First hole band in a continuum model of alternately twisted trilayer MoS₂ at 3°, with a 5 meV bias

Take a moiré period of 6.0 nm and a mass of 0.55 mₑ, rounded so that a wave p = (h, j), in reciprocal vectors 60° apart, costs 101|p|² = 101(h² + hj + j²) meV. Summing over g = (1, 0), (−1, 1), (0, −1), and with illustrative couplings, one valley's holes see −16 Σ cos(g·r + 90°) + 2.5 in layer 1, −32 Σ cos(g·r − 90°) in layer 2 and −16 Σ cos(g·r + 90°) − 2.5 in layer 3. Tunnelling out of layer 2 multiplies by −18 Σ exp(iq·r), over q = (−1/3, −1/3), (2/3, −1/3), (−1/3, 2/3). Bloch vector k has p = k + G + K in layers 1 and 3 and k + G − K in layer 2, with K = (1/3, 1/3). G is any reciprocal vector. With bands E₁(k) ≤ E₂(k) ≤ …, bound the first one's width W and the gap Δ = min E₂ − max E₁, and test whether the band is topological.

Bounds not marked as approximate are rounded outwards (lower ones down, upper ones up), scaled squared distances up and margins down. Percentages and bounds on W and Δ come from the printed numbers.

The potential is at least −83.2 and the tunnelling at most 76.4 in norm, so H ≥ 101|p|² − 159.6. Using that on the waves beyond a cutoff, in the Schur complement, gives a lower matrix to set against Ritz's. At Γ and ±K, combine each wave with its turns by 120°, which takes (1, 0) to (−1, 1), and by 240°, weighted by 1, ωᵐ and ω²ᵐ, with ω = exp(2πi/3). H conserves this rotation index m, and the waves with |p|² ≤ 1/3 give these small matrices:

k | m | layer: diagonal entry | size of coupling | lowest level ≤ | with more waves
Γ | 0 | 1: 101/3 + 2.5 − 16 cos 90° = 217/6; 2: 101/3 − 32 cos 90° = 101/3; 3: 101/3 − 2.5 − 16 cos 90° = 187/6 | 36, 36 | −17.3 | [−22.4, −22.3]
Γ | 1 | 1: 101/3 + 2.5 − 16 cos 210° ≈ 50.02; 2: 101/3 − 32 cos 210° ≈ 61.38; 3: 101/3 − 2.5 − 16 cos 210° ≈ 45.02 | 18, 18 | 27.9 | [9.8, 9.9]
Γ | 2 | 1: 101/3 + 2.5 − 16 cos 330° ≈ 22.31; 2: 101/3 − 32 cos 330° ≈ 5.95; 3: 101/3 − 2.5 − 16 cos 330° ≈ 17.31 | 18, 18 | −13.5 | [−16.8, −16.7]
K | 0 | 1: 101/3 + 2.5 − 16 cos 90° = 217/6; 2: 0; 3: 101/3 − 2.5 − 16 cos 90° = 187/6 | 18√3, 18√3 | −30.3 | [−39.5, −39.4]
K | 1 | 1: 101/3 + 2.5 − 16 cos 330° ≈ 22.31; 3: 101/3 − 2.5 − 16 cos 330° ≈ 17.31 | 0 | 17.4 | [5.8, 5.9]
K | 2 | 1: 101/3 + 2.5 − 16 cos 210° ≈ 50.02; 3: 101/3 − 2.5 − 16 cos 210° ≈ 45.02 | 0 | 45.1 | [20.8, 20.9]
−K | 0 | 1: 2.5; 2: 101/3 − 32 cos 90° = 101/3; 3: −2.5 | 18√3, 18√3 | −30.5 | [−35.7, −35.6]
−K | 1 | 2: 101/3 − 32 cos 330° ≈ 5.95 | – | 6.0 | [−11.0, −10.9]
−K | 2 | 2: 101/3 − 32 cos 210° ≈ 61.38 | – | 61.4 | [26.1, 26.2]

In the whole zone |k| ≤ 1/√3, and one lower matrix serves for all levels below 7 if the omitted waves lie higher:

waves | omitted waves at least | upper − lower for E₁ and E₂ at the corners
36 | 101(√(13/3) − 1/√3)² − 159.6 ≈ 69 | up to about 3.4
63 | 101(√(19/3) − 1/√3)² − 159.6 ≈ 220 | up to about 0.050
108 | 101(√(31/3) − 1/√3)² − 159.6 ≈ 543 | up to about 0.00014

The rotations and a mirror with complex conjugation leave 1/6 of the zone, a triangle with corners Γ = (0, 0), K′ = (2/3, −1/3) and K = (1/3, 1/3) (K′ is equivalent to −K). Cut it into cells, and let μ ≤ E₁ be the lower matrix's least eigenvalue. For any point c, μ − 101|k − c|² is concave in k, so its least value at the corners bounds the whole cell. With rounded entries, four triangles give E₁ ≥ −43.0:

corners | μ there | c | 101 × squared distance to c | least difference
Γ, (1/3, −1/6), (1/6, 1/6) | −22.4, −32.4, −34.4 | (0.23, 0.04) | 6.5, 3.3, 1.3 | −35.7
(1/6, 1/6), (1/3, −1/6), K | −34.4, −32.4, −39.5 | (0.33, 0.15) | 2.5, 10.1, 3.5 | −43.0
(1/3, −1/6), (1/2, 0), K | −32.4, −36.6, −39.5 | (0.33, 0.15) | 10.1, 2.7, 3.5 | −43.0
(1/3, −1/6), K′, (1/2, 0) | −32.4, −35.7, −36.6 | (0.57, −0.15) | 6.1, 2.6, 1.8 | −38.5

From above, freeze each cell's lowest state at its centre. Its energy is convex in k, so the corners prove E₁ ≤ −19.4:

corners | frozen state's energy there
Γ, (1/6, −1/12), (1/6, 1/6) | −19.4, −24.8, −31.6
(1/6, −1/12), (1/3, −1/6), (1/6, 1/6) | −25.9, −29.7, −29.6
(1/6, 1/6), (1/3, −1/6), K | −33.7, −23.7, −36.1
(1/3, −1/6), K′, K | −29.0, −28.0, −27.0

E₂ is bounded from below like E₁, after adding to the lower matrix a large multiple of the projector on the centre's lowest state, which has rank one. Conversely, E₁ ≤ −39.403 at K, E₁ ≥ −22.374 at Γ and E₂ ≤ −16.798 at Γ, so Δ ≤ 5.576 and W ≥ 17.029. The slack is the distance to that, as a share of it. Now bisect the worst cell repeatedly, each half keeping its parent's bound if that is better. Here the corner values and distances aren't rounded.

triangles, at most | min E₁ ≥ | max E₁ ≤ | min E₂ ≥ | W ≤ | slack | time
4 | −42.7 | −19.4 | −18.5 | 23.3 | 37% | 0.3 s
16 | −39.425 | −22.370 | −16.803 | 17.055 | 0.15% | 1.2 s

So 17.029 ≤ W ≤ 17.055 and 5.567 ≤ Δ ≤ 5.576 meV. The band is isolated, with Δ/W ≥ 0.32, and has m = 0, 0 and 0 at Γ, K and −K. Up to sign, their sum is the Chern number modulo 3, so that is a multiple of 3, perhaps zero.

As the tunnelling varies from its 18 meV, these are the lowest state's m and the least margin by which it lies below the next:

tunnelling | Γ | K | −K
2 | 2, by 17 | 0, by 30 | 0, by 3.9
5 | 2, by 19 | 0, by 31 | 0, by 5.3
12 | 2, by 6.1 | 0, by 38 | 0, by 14
30 | 0, by 26 | 0, by 59 | 0, by 44

So bands 1 and 2 touch at Γ between 12 and 30.